How few T2′ squares a good lower bound needs

Example 1: BF²⁺ at 1.19 Å (singlet), in cc-pVDZ

BF²⁺, with its nuclei 1.19 Å apart along z. We keep 8 electrons in 26 localized RHF/cc-pVDZ orbitals, and freeze 4 core electrons. Filled in Hartree–Fock: 1 = σ(B–F), 2 = sp(F), 3 = px(F), 4 = py(F). Empty: 5 = sp(B), 6 = px(B), 7 = py(B), 8 = σ*(B–F). Outer (empty, and beyond the valence shells): 9–17 = s, px, py, pz, dxy, dyz, dz², dxz, dx²−y² on B; 18–26 = s, px, py, pz, dxy, dyz, dz², dxz, dx²−y² on F.

H is the Hamiltonian in these orbitals, defined by its integrals rounded to doubles, and E₀ is its lowest singlet energy, in this finite basis and not the continuum. Energies are in millihartree, measured from the Hartree–Fock energy, rounded to −122.87917 hartree. Hartree–Fock means the solution that our iterations reach, which need not be the lowest. Bounds are proved, rounding errors included, and other numbers are only computed. The bounds are rounded outwards, and the windows between them come from the printed numbers, as do percentages. A solve can stop short of its optimum, usually by under 0.1 millihartree, so two solves of the same program can differ slightly.

A lower bound L comes from a semidefinite program that writes H − L as a sum of squares, plus terms that vanish at this electron number and spin. The P, Q and G conditions supply the squares O†O in which O is a sum of terms a_p a_q (P), of terms a†_p a†_q (Q), or of terms a†_p a_q and a constant (G). The T2′ condition supplies (C + u)†(C + u) + (C + v)(C + v)†, whose three-body parts cancel. Here C is a sum of cubic terms a†_p a_q a_r, and u and v are sums of single annihilators. We use the doublet part of T2′, in which C has spin ½ and is a sum of terms E_pq a_r, where E_pq = a†_p↑ a_q↑ + a†_p↓ a_q↓. The dual program minimizes the energy over one- and two-electron density matrices that give the vanishing terms a zero mean and no allowed square a negative one. No real state need have these relaxed density matrices. A square's mean is a quadratic form in its coefficients, so each condition says that this form's matrix has no negative eigenvalue. To write it, we normal-order the terms with respect to Hartree–Fock, and count distinct products of spin-orbital operators as orthonormal.

An upper bound comes from a trial state, for which we try two or more choices of orbitals and starting point, suggested by a rough solve with T2′, and keep the most promising. Apart from the bound, we compute the state's second-order perturbation correction, from a random sample of its terms if there are too many to sum.

A selected-CI trial state of about 500,000 determinants in natural orbitals gives E₀ ≤ −243.8, and second-order perturbation theory would lower its energy by 0.07. P, Q and G give E₀ ≥ −279.4, so the window between the bounds is 35.6 wide.

With T2′ in full, E₀ ≥ −244.8, a window of 1.0. The certificate isn't unique, since a conserved quantity such as N̂ times an annihilator can be moved between C and u and v. We move all of those out of C, which makes its coefficients traceless. We count a doublet of squares as one, and call the sum of its squared coefficients its weight. The certificate then has 30 orthogonal T2′ squares that weigh over 1 millihartree, and their weights are 8800, 7900, 7900, 7500, 7500, 4900, 3500, 3200, 3200, 2800, 2400, 2200, 2200, 1900, 1900, 1600, 1400, 1400, 1300, 1200, 820, 810, 700, 460, 450, 91, 23, 17, 8.8 and 6.6. That count can be set by how many squares our solver starts with (one for each orbital and four more), and need not be what the optimum requires.

A solver that stores the squares themselves pays for each one, so we now limit their number, and leave P, Q and G unlimited. The problem is no longer convex, so these bounds are proved but may not be the best at each rank. Each new square starts from a lowest eigenvector of the whole T2′ matrix at the present relaxed density matrices, and then all the squares are optimized again. We try the ranks 1 to 6, 8, 10 and 13, and stop early if we have 98.5% of the gain of T2′ in full. Eigenvalues are in thousandths. We rotate the squares among themselves so that their u and v are concentrated on few orbitals, and show their largest coefficients, in √hartree, for annihilators of spin up and with the doublet's whole weight. We show them up to rank 6, and at the last rank. E(p,q) is E_pq.

Rank 1. The lowest eigenvalues beforehand are −8.9, −6.2, −5.3, −5.3 and −5.2.
Square 1 weighs 6100 and is led by σ(B–F): v = 1.19 a1 + 0.76 a2 + …, u = −0.49 a8 + …, C = 0.16 E(24,22) a22 + 0.16 E(24,26) a26 + 0.15 E(22,22) a24 + …
This gives E₀ ≥ −267.7, a window of 23.9, and gains 11.7.

Rank 2. The lowest eigenvalues beforehand are −4.4, −4.4, −4.4, −3.0 and −3.0.
Square 1 weighs 9800: v = 0.42 a4 − 0.38 a3 + …, u = 0.18 a7 − 0.16 a6 + 0.10 a20 + …, C = 0.52 E(26,22) a3 − 0.48 E(22,26) a3 + 0.48 E(26,22) a4 + …
Square 2 weighs 6700 and is led by σ(B–F): v = 1.25 a1 + 0.69 a2 + …, u = −0.55 a8 + 0.29 a12 + 0.28 a21 + …, C = −0.19 E(26,2) a26 − 0.19 E(22,2) a22 − 0.19 E(25,2) a25 + …
This gives E₀ ≥ −262.6, a window of 18.8, and gains 5.1.

Rank 3. The lowest eigenvalues beforehand are −4.3, −3.9, −2.4, −1.7 and −1.7.
Square 1 weighs 7800: v = 0.66 a4 + …, u = 0.21 a7 + 0.18 a20 + …, C = −0.48 E(24,23) a1 + 0.48 E(26,22) a3 − 0.48 E(22,26) a3 + …
Square 2 weighs 7500: v = 0.67 a3 + …, u = 0.18 a6 + 0.17 a19 + …, C = −0.48 E(24,25) a1 − 0.47 E(26,22) a4 + 0.46 E(22,26) a4 + …
Square 3 weighs 6100 and is led by σ(B–F): v = 1.30 a1 + 0.63 a2 + …, u = −0.60 a8 + 0.36 a21 + 0.35 a12 + …, C = −0.22 E(26,2) a26 − 0.21 E(22,2) a22 − 0.17 E(25,2) a25 + …
This gives E₀ ≥ −259.2, a window of 15.4, and gains 3.4.

Rank 4. The lowest eigenvalues beforehand are −3.0, −1.6, −1.2, −1.1 and −1.0.
Square 1 weighs 8300: v = 0.63 a4 + …, u = 0.27 a20 + 0.24 a7 − 0.21 a23 − 0.14 a6 + …, C = −0.52 E(22,26) a3 + 0.52 E(26,22) a3 − 0.49 E(24,23) a1 + …
Square 2 weighs 8200: v = 0.64 a3 + …, u = 0.26 a19 − 0.21 a25 + 0.20 a6 − 0.13 a7 + …, C = 0.52 E(22,26) a4 − 0.52 E(26,22) a4 − 0.49 E(24,25) a1 + …
Square 3 weighs 5900 and is led by σ(B–F): v = 1.30 a1 + 0.56 a2 + …, u = −0.57 a8 + 0.44 a21 + 0.39 a12 + …, C = −0.21 E(26,2) a26 − 0.20 E(22,2) a22 − 0.17 E(26,26) a2 + …
Square 4 weighs 4800 and is led by outer dz²(F): v = −0.73 a2 + …, u = 1.13 a24 + 0.35 a22 + …, C = 0.17 E(25,2) a25 + 0.16 E(23,2) a23 + 0.15 E(24,23) a23 + …
This gives E₀ ≥ −256.9, a window of 13.1, and gains 2.3.

Rank 5. The lowest eigenvalues beforehand are −1.4, −1.0, −0.8, −0.8 and −0.8.
Square 1 weighs 8400: v = 0.59 a4 + …, u = −0.32 a23 + 0.29 a20 − 0.21 a6 + 0.19 a7 + …, C = −0.52 E(22,26) a3 + 0.51 E(26,22) a3 − 0.45 E(24,23) a1 + …
Square 2 weighs 8100: v = 0.55 a3 + …, u = −0.23 a7 − 0.21 a20 + 0.19 a23 − 0.16 a14 + …, C = 0.53 E(22,26) a4 − 0.52 E(26,22) a4 − 0.42 E(24,25) a1 + …
Square 3 weighs 6300 and is led by outer dz²(F): v = −0.60 a2 + 0.38 a1 + …, u = 1.65 a24 + …, C = −0.14 E(24,2) a21 + 0.14 E(21,2) a18 − 0.14 E(23,26) a23 + …
Square 4 weighs 5700 and is led by σ(B–F): v = 1.25 a1 + 0.67 a2 + …, u = −0.61 a8 + 0.52 a21 + 0.43 a12 + …, C = −0.24 E(26,2) a26 − 0.22 E(22,2) a22 − 0.18 E(26,26) a2 + …
Square 5 weighs 4100 and is led by outer dxz(F): v = −0.24 a3 + …, u = 0.97 a25 + 0.68 a23 − 0.57 a19 − 0.42 a20 + …, C = 0.16 E(24,25) a1 + 0.13 E(26,26) a3 − 0.12 E(22,4) a26 + …
This gives E₀ ≥ −255.5, a window of 11.7, and gains 1.4.

Rank 6. The lowest eigenvalues beforehand are −0.99, −0.96, −0.96, −0.82 and −0.80.
Square 1 weighs 7700 and is led by outer dz²(F): v = −0.52 a2 + …, u = 2.27 a24 + …, C = −0.14 E(24,2) a21 + 0.10 E(21,2) a18 + 0.10 E(24,3) a25 + …
Square 2 weighs 7500: v = 0.48 a3 + …, u = −0.27 a7 − 0.23 a20 + 0.18 a19 − 0.17 a14 + …, C = −0.51 E(26,22) a4 + 0.50 E(22,26) a4 − 0.34 E(26,3) a26 + …
Square 3 weighs 7300: v = 0.49 a4 + …, u = −0.27 a6 − 0.24 a19 + 0.23 a20 − 0.17 a16 + …, C = 0.51 E(26,22) a3 − 0.50 E(22,26) a3 + 0.32 E(23,24) a1 + …
Square 4 weighs 6300 and is led by outer dxz(F): u = 2.19 a25 + …, C = 0.10 E(26,4) a22 − 0.10 E(22,4) a26 + 0.09 E(22,3) a22 + …
Square 5 weighs 6300 and is led by outer dyz(F): u = 2.19 a23 + …, C = −0.09 E(26,3) a22 + 0.09 E(22,3) a26 + 0.09 E(22,4) a22 + …
Square 6 weighs 5300 and is led by σ(B–F): v = 1.20 a1 + 0.70 a2 + …, u = −0.63 a8 + 0.60 a21 + 0.46 a12 + …, C = −0.24 E(26,2) a26 − 0.22 E(22,2) a22 − 0.16 E(26,26) a2 + …
This gives E₀ ≥ −253.3, a window of 9.5, and gains 2.2.

Rank 8. The lowest eigenvalues beforehand are −1.4, −1.1, −1.0, −0.8 and −0.8.
This gives E₀ ≥ −248.1, a window of 4.3, and gains 5.2.

Rank 10. The lowest eigenvalues beforehand are −1.0, −0.9, −0.9, −0.8 and −0.7.
This gives E₀ ≥ −245.9, a window of 2.1, and gains 2.2.

Rank 13. The lowest eigenvalues beforehand are −0.55, −0.49, −0.42, −0.32 and −0.30.
Square 1 weighs 8200 and is led by outer dz²(F): u = 2.77 a24 + …, C = 0.07 E(2,2) a2 + 0.06 E(1,1) a1 + 0.04 E(21,21) a2 + …
Square 2 weighs 7700 and is led by outer dyz(F): u = 2.73 a23 + …, C = 0.06 E(2,2) a4 − 0.06 E(1,1) a4 + 0.05 E(2,4) a2 + …
Square 3 weighs 7700 and is led by outer dxz(F): u = 2.73 a25 + …, C = 0.06 E(2,2) a3 − 0.06 E(1,1) a3 + 0.05 E(2,3) a2 + …
Square 4 weighs 7400 and is led by outer dxy(F): u = 2.70 a22 + …, C = 0.05 E(2,3) a4 + 0.05 E(2,4) a3 + 0.04 E(1,4) a3 + …
Square 5 weighs 7400 and is led by outer dx²−y²(F): u = 2.70 a26 + …, C = 0.05 E(2,3) a3 − 0.05 E(2,4) a4 − 0.05 E(1,4) a4 + …
Square 6 weighs 4900 and is led by outer s(F): u = 2.05 a18 + …, C = −0.06 E(2,2) a2 + 0.05 E(19,3) a18 + 0.05 E(20,4) a18 + …
Square 7 weighs 3700 and is led by outer pz(F): u = 1.68 a21 − 0.42 a15 + …, C = −0.05 E(2,2) a2 + 0.05 E(12,21) a21 + 0.05 E(21,2) a21 + …
Square 8 weighs 3300 and is led by outer py(F): u = 1.67 a20 + …, C = 0.06 E(20,4) a20 − 0.06 E(20,4) a7 − 0.06 E(22,22) a4 + …
Square 9 weighs 3300 and is led by outer px(F): u = 1.66 a19 + …, C = 0.06 E(19,3) a19 − 0.06 E(19,3) a6 − 0.06 E(26,26) a3 + …
Square 10 weighs 2900 and is led by σ(B–F): v = 1.28 a1 + 0.59 a2 + …, u = −0.36 a8 + 0.28 a12 + 0.27 a9 + …, C = 0.07 E(2,2) a1 + 0.06 E(12,1) a15 − 0.06 E(8,1) a15 + …
Square 11 weighs 2600 and is led by σ*(B–F): v = 0.74 a2 + …, u = 0.78 a8 − 0.56 a12 − 0.47 a9 + 0.45 a15 + …, C = −0.06 E(18,21) a2 + 0.06 E(15,21) a18 − 0.05 E(18,19) a3 + …
Square 12 weighs 2000 and is led by py(F): v = 0.61 a4 + …, u = −0.58 a14 − 0.40 a7 + 0.27 a11 + …, C = −0.15 E(13,17) a3 + 0.15 E(17,13) a3 − 0.09 E(8,1) a14 + …
Square 13 weighs 2000 and is led by px(F): v = 0.60 a3 + …, u = −0.57 a16 − 0.39 a6 + 0.27 a10 + …, C = 0.15 E(13,17) a4 − 0.15 E(17,13) a4 − 0.09 E(8,1) a16 + …
This gives E₀ ≥ −245.0, a window of 1.2, and gains 0.9.

Of the 34.6 that T2′ can gain, rank 1 gets 34%, rank 6 gets 75% and rank 8 gets 90%.

Example 2: methylenephosphorane with its H3–C–P–H5 dihedral at 50°, in 6-31G

The definitions and methods carry over from above, with every symbol now referring to this example.

Methylenephosphorane (CH₅P, SMILES C=[PH3]), turned about its C–P bond so that the dihedral H3–C–P–H5 is 50° (from 62°). Its nuclei are fixed at these points, in Å:
C 0.112 0.013 −1.213
P −0.019 −0.008 0.474
H3 −0.607 −0.668 −1.664
H4 −0.002 1.024 −1.597
H5 0 −1.311 0.928
H6 −0.915 0.489 1.467
H7 1.13 0.508 1.038
We keep 14 electrons in 26 localized RHF/6-31G orbitals, and freeze 12 core electrons. Filled in Hartree–Fock: 1 = sp(C), 2 = σ(C–P), 3 = σ(C–H3), 4 = σ(C–H4), 5 = σ(P–H5), 6 = σ(P–H6), 7 = σ(P–H7). Empty: 8 = σ*(C–P), 9 = σ*(C–H3), 10 = σ*(C–H4), 11 = σ*(P–H5), 12 = σ*(P–H6), 13 = σ*(P–H7). Outer (empty, and beyond the valence shells): 14–17 = s, px, py, pz on C; 18–21 = s, px, py, pz on P; 22 = s on H3; 23 = s on H4; 24 = s on H5; 25 = s on H6; 26 = s on H7.

Energies are in millihartree, measured from the Hartree–Fock energy, rounded to −381.28136 hartree.

A selected-CI trial state of about 1.5 million determinants in localized orbitals gives E₀ ≤ −197.3, and second-order perturbation theory would lower its energy by 1.4. P, Q and G give E₀ ≥ −268.6, so the window between the bounds is 71.3 wide.

With T2′ in full, E₀ ≥ −200.7, a window of 3.4. The certificate then has 28 orthogonal T2′ squares that weigh over 1 millihartree, and their weights are 2400, 2100, 2100, 2100, 2000, 2000, 1700, 1600, 1600, 1600, 1400, 1100, 1100, 930, 900, 860, 780, 630, 620, 520, 480, 470, 370, 310, 240, 190, 11 and 2.6.

Rank 1. The lowest eigenvalues beforehand are −35.5, −34.6, −31.8, −31.2 and −31.0.
Square 1 weighs 6800: v = 0.14 a2 − 0.03 a4 + …, u = 0.05 a8 − 0.03 a25 + …, C = −0.58 E(5,5) a5 − 0.55 E(7,7) a7 + 0.30 E(6,6) a12 + …
This gives E₀ ≥ −245.2, a window of 47.9, and gains 23.4.

Rank 2. The lowest eigenvalues beforehand are −23.0, −20.1, −18.4, −18.3 and −17.9.
Square 1 weighs 6900: v = −0.03 a7 + 0.03 a1 + 0.03 a4 + …, u = 0.06 a12 + 0.03 a25 + …, C = 0.60 E(7,7) a7 + 0.59 E(5,5) a5 + 0.30 E(4,4) a10 + …
Square 2 weighs 2100 and is led by σ(C–P): v = 0.85 a2 + …, u = 0.57 a8 − 0.33 a21 + 0.25 a12 + 0.20 a14 + …, C = −0.09 E(5,5) a5 − 0.07 E(7,7) a7 − 0.06 E(6,6) a6 + …
This gives E₀ ≥ −231.8, a window of 34.5, and gains 13.4.

Rank 3. The lowest eigenvalues beforehand are −16.1, −16.0, −14.0, −13.5 and −13.2.
Square 1 weighs 6300: v = 0.03 a7 + 0.03 a5 − 0.03 a1 − 0.02 a4 + …, u = 0.02 a11 + …, C = −0.53 E(7,7) a7 − 0.53 E(5,5) a5 − 0.30 E(4,4) a10 + …
Square 2 weighs 2100 and is led by σ(C–P): v = 0.87 a2 + …, u = 0.53 a8 + 0.34 a12 − 0.33 a21 + 0.19 a14 + …, C = −0.07 E(7,7) a7 − 0.07 E(5,5) a5 − 0.06 E(8,8) a2 + …
Square 3 weighs 1900 and is led by σ(P–H6): v = 0.76 a6 + 0.24 a7 + 0.21 a5 + …, u = −0.31 a12 + 0.25 a8 + …, C = 0.17 E(25,6) a25 + 0.08 E(6,12) a6 + 0.07 E(23,4) a23 + …
This gives E₀ ≥ −224.6, a window of 27.3, and gains 7.2.

Rank 4. The lowest eigenvalues beforehand are −12.0, −11.3, −10.5, −9.8 and −9.6.
Square 1 weighs 6300: v = 0.04 a7 − 0.02 a4 + …, u = 0.04 a11 − 0.04 a12 + 0.03 a13 + …, C = −0.49 E(7,7) a7 − 0.45 E(5,5) a5 − 0.30 E(4,4) a10 + …
Square 2 weighs 2300: v = 0.43 a1 + 0.12 a4 + …, u = −0.18 a12 − 0.16 a13 + …, C = −0.12 E(15,1) a15 + 0.11 E(3,3) a3 − 0.11 E(16,1) a16 + …
Square 3 weighs 2100 and is led by σ(C–P): v = 0.91 a2 + …, u = 0.44 a8 + 0.32 a12 − 0.29 a21 + …, C = −0.09 E(7,7) a7 − 0.09 E(5,5) a5 − 0.07 E(25,6) a25 + …
Square 4 weighs 2100 and is led by σ(P–H6): v = 0.84 a6 + 0.21 a7 + 0.21 a5 + …, u = −0.30 a21 + 0.27 a8 + …, C = 0.19 E(25,6) a25 − 0.09 E(6,6) a6 + 0.09 E(6,12) a6 + …
This gives E₀ ≥ −220.4, a window of 23.1, and gains 4.2.

Rank 5. The lowest eigenvalues beforehand are −8.9, −8.4, −8.2, −7.1 and −6.6.
Square 1 weighs 5700: v = 0.04 a7 + …, u = 0.04 a9 + 0.04 a13 + 0.03 a11 − 0.03 a8 + …, C = −0.50 E(7,7) a7 − 0.42 E(5,5) a5 − 0.25 E(3,3) a9 + …
Square 2 weighs 2300 and is led by sp(C): v = 0.48 a1 + …, u = −0.15 a12 − 0.12 a13 + …, C = 0.15 E(3,3) a3 − 0.13 E(14,1) a14 + 0.12 E(23,23) a4 + …
Square 3 weighs 2100 and is led by σ(C–P): v = 0.95 a2 + …, u = 0.36 a12 + 0.35 a8 − 0.27 a21 + …, C = −0.09 E(7,7) a7 − 0.09 E(5,5) a5 − 0.08 E(25,6) a25 + …
Square 4 weighs 2000 and is led by σ(C–H4): v = 0.87 a4 + 0.28 a3 + …, u = −0.30 a8 + 0.19 a13 + 0.18 a21 + …, C = −0.15 E(23,4) a23 + 0.15 E(23,10) a23 + 0.14 E(23,23) a10 + …
Square 5 weighs 1900 and is led by σ(P–H6): v = 0.89 a6 + …, u = −0.31 a21 + 0.26 a13 + 0.26 a18 + 0.21 a8 + …, C = 0.13 E(25,6) a25 − 0.09 E(6,6) a6 − 0.07 E(7,6) a7 + …
This gives E₀ ≥ −215.9, a window of 18.6, and gains 4.5.

Rank 6. The lowest eigenvalues beforehand are −7.4, −6.6, −6.0, −5.5 and −4.4.
Square 1 weighs 4900: v = 0.05 a7 + …, u = 0.05 a13 + 0.04 a9 − 0.04 a10 − 0.03 a12 + …, C = −0.46 E(7,7) a7 − 0.26 E(9,3) a22 − 0.26 E(3,3) a9 + …
Square 2 weighs 2200 and is led by σ(C–H4): v = 0.89 a4 + 0.31 a3 + …, u = −0.33 a10 − 0.29 a23 − 0.25 a8 + …, C = 0.18 E(23,10) a23 + 0.16 E(23,23) a10 − 0.12 E(23,4) a23 + …
Square 3 weighs 2100 and is led by σ(C–P): v = 0.99 a2 + …, u = 0.32 a8 + 0.28 a12 − 0.26 a16 − 0.25 a10 + …, C = −0.09 E(7,7) a7 − 0.06 E(8,8) a8 − 0.06 E(8,8) a2 + …
Square 4 weighs 2100 and is led by sp(C): v = 0.55 a1 + 0.15 a3 + …, u = −0.18 a12 − 0.12 a9 + …, C = 0.14 E(3,3) a3 + 0.14 E(23,23) a4 − 0.13 E(14,1) a14 + …
Square 5 weighs 1800 and is led by σ(P–H6): v = 0.93 a6 + …, u = −0.32 a21 + 0.27 a18 + 0.24 a13 + 0.20 a11 + …, C = 0.08 E(25,25) a12 − 0.08 E(12,12) a6 − 0.07 E(6,12) a12 + …
Square 6 weighs 1800 and is led by σ(P–H5): v = 0.96 a5 + …, u = −0.34 a11 − 0.32 a20 − 0.25 a24 + …, C = 0.14 E(24,11) a24 + 0.13 E(24,24) a11 − 0.13 E(11,11) a5 + …
This gives E₀ ≥ −211.8, a window of 14.5, and gains 4.1.

Rank 8. The lowest eigenvalues beforehand are −5.7, −5.1, −3.5, −3.5 and −2.9.
This gives E₀ ≥ −205.8, a window of 8.5, and gains 6.0.

Rank 10. The lowest eigenvalues beforehand are −2.1, −2.0, −1.5, −1.3 and −1.3.
This gives E₀ ≥ −204.1, a window of 6.8, and gains 1.7.

Rank 13. The lowest eigenvalues beforehand are −1.4, −1.2, −1.1, −1.1 and −0.9.
Square 1 weighs 2700 and is led by outer s(C): v = 0.69 a4 + 0.28 a2 + …, u = 1.32 a14 + …, C = 0.10 E(23,23) a10 + 0.09 E(23,10) a23 − 0.07 E(10,10) a4 + …
Square 2 weighs 2000 and is led by σ*(C–H3): v = 0.68 a3 − 0.18 a1 + …, u = 0.82 a9 + 0.57 a22 + …, C = −0.15 E(22,3) a22 − 0.14 E(9,3) a22 − 0.11 E(9,9) a3 + …
Square 3 weighs 2000 and is led by σ(P–H5): v = 0.93 a5 + …, u = −0.53 a20 − 0.37 a24 − 0.36 a11 + …, C = 0.21 E(24,11) a24 + 0.19 E(24,24) a11 − 0.13 E(11,11) a5 + …
Square 4 weighs 1900 and is led by outer py(C): v = 0.59 a4 − 0.24 a5 + …, u = 1.01 a16 + …, C = 0.13 E(23,10) a23 + 0.12 E(23,23) a10 − 0.11 E(10,10) a4 + …
Square 5 weighs 1900 and is led by outer px(C): v = 0.51 a3 + 0.36 a1 − 0.23 a6 + …, u = 0.94 a15 + …, C = 0.10 E(22,9) a9 + 0.09 E(22,9) a22 − 0.07 E(15,15) a1 + …
Square 6 weighs 1900: v = 0.33 a1 + …, u = 0.19 a21 − 0.15 a8 − 0.10 a20 − 0.07 a18 + …, C = −0.26 E(23,10) a10 − 0.25 E(24,11) a11 − 0.18 E(9,3) a22 + …
Square 7 weighs 1800 and is led by σ(P–H7): v = 0.98 a7 + …, u = 0.51 a18 + 0.26 a19 − 0.21 a21 + …, C = 0.17 E(26,26) a13 + 0.16 E(26,13) a26 − 0.14 E(26,7) a26 + …
Square 8 weighs 1700 and is led by σ(C–P): v = 0.95 a2 + 0.24 a1 + 0.19 a3 + …, u = −0.27 a17 + 0.19 a21 + …, C = 0.07 E(9,3) a22 − 0.07 E(9,9) a8 + 0.06 E(24,5) a24 + …
Square 9 weighs 1700 and is led by σ(P–H6): v = 0.88 a6 + …, u = 0.32 a8 − 0.29 a21 + 0.23 a17 + 0.22 a12 + …, C = 0.16 E(25,25) a12 + 0.14 E(25,12) a25 − 0.12 E(25,6) a25 + …
Square 10 weighs 1600 and is led by outer pz(C): v = 0.23 a3 + 0.22 a6 + …, u = 0.88 a17 − 0.42 a8 + 0.26 a21 + …, C = 0.08 E(22,9) a9 + 0.07 E(22,9) a22 + 0.07 E(24,11) a11 + …
Square 11 weighs 1400 and is led by σ*(C–H4): v = −0.17 a4 + …, u = 0.85 a10 + 0.61 a23 + …, C = −0.10 E(23,10) a23 − 0.10 E(23,10) a10 + 0.08 E(4,4) a10 + …
Square 12 weighs 1100 and is led by outer s(H6): u = 0.65 a25 + 0.52 a12 + 0.31 a19 − 0.16 a20 + …, C = 0.08 E(6,6) a12 − 0.08 E(25,6) a25 − 0.05 E(25,6) a12 + …
Square 13 weighs 990 and is led by σ*(P–H7): u = 0.53 a13 + 0.52 a26 − 0.35 a19 − 0.18 a20 − 0.14 a8 + …, C = 0.09 E(7,7) a13 − 0.07 E(26,26) a26 − 0.05 E(19,13) a13 + …
This gives E₀ ≥ −202.5, a window of 5.2, and gains 1.6.

Of the 67.9 that T2′ can gain, rank 1 gets 34%, rank 4 gets 71% and rank 8 gets 92%.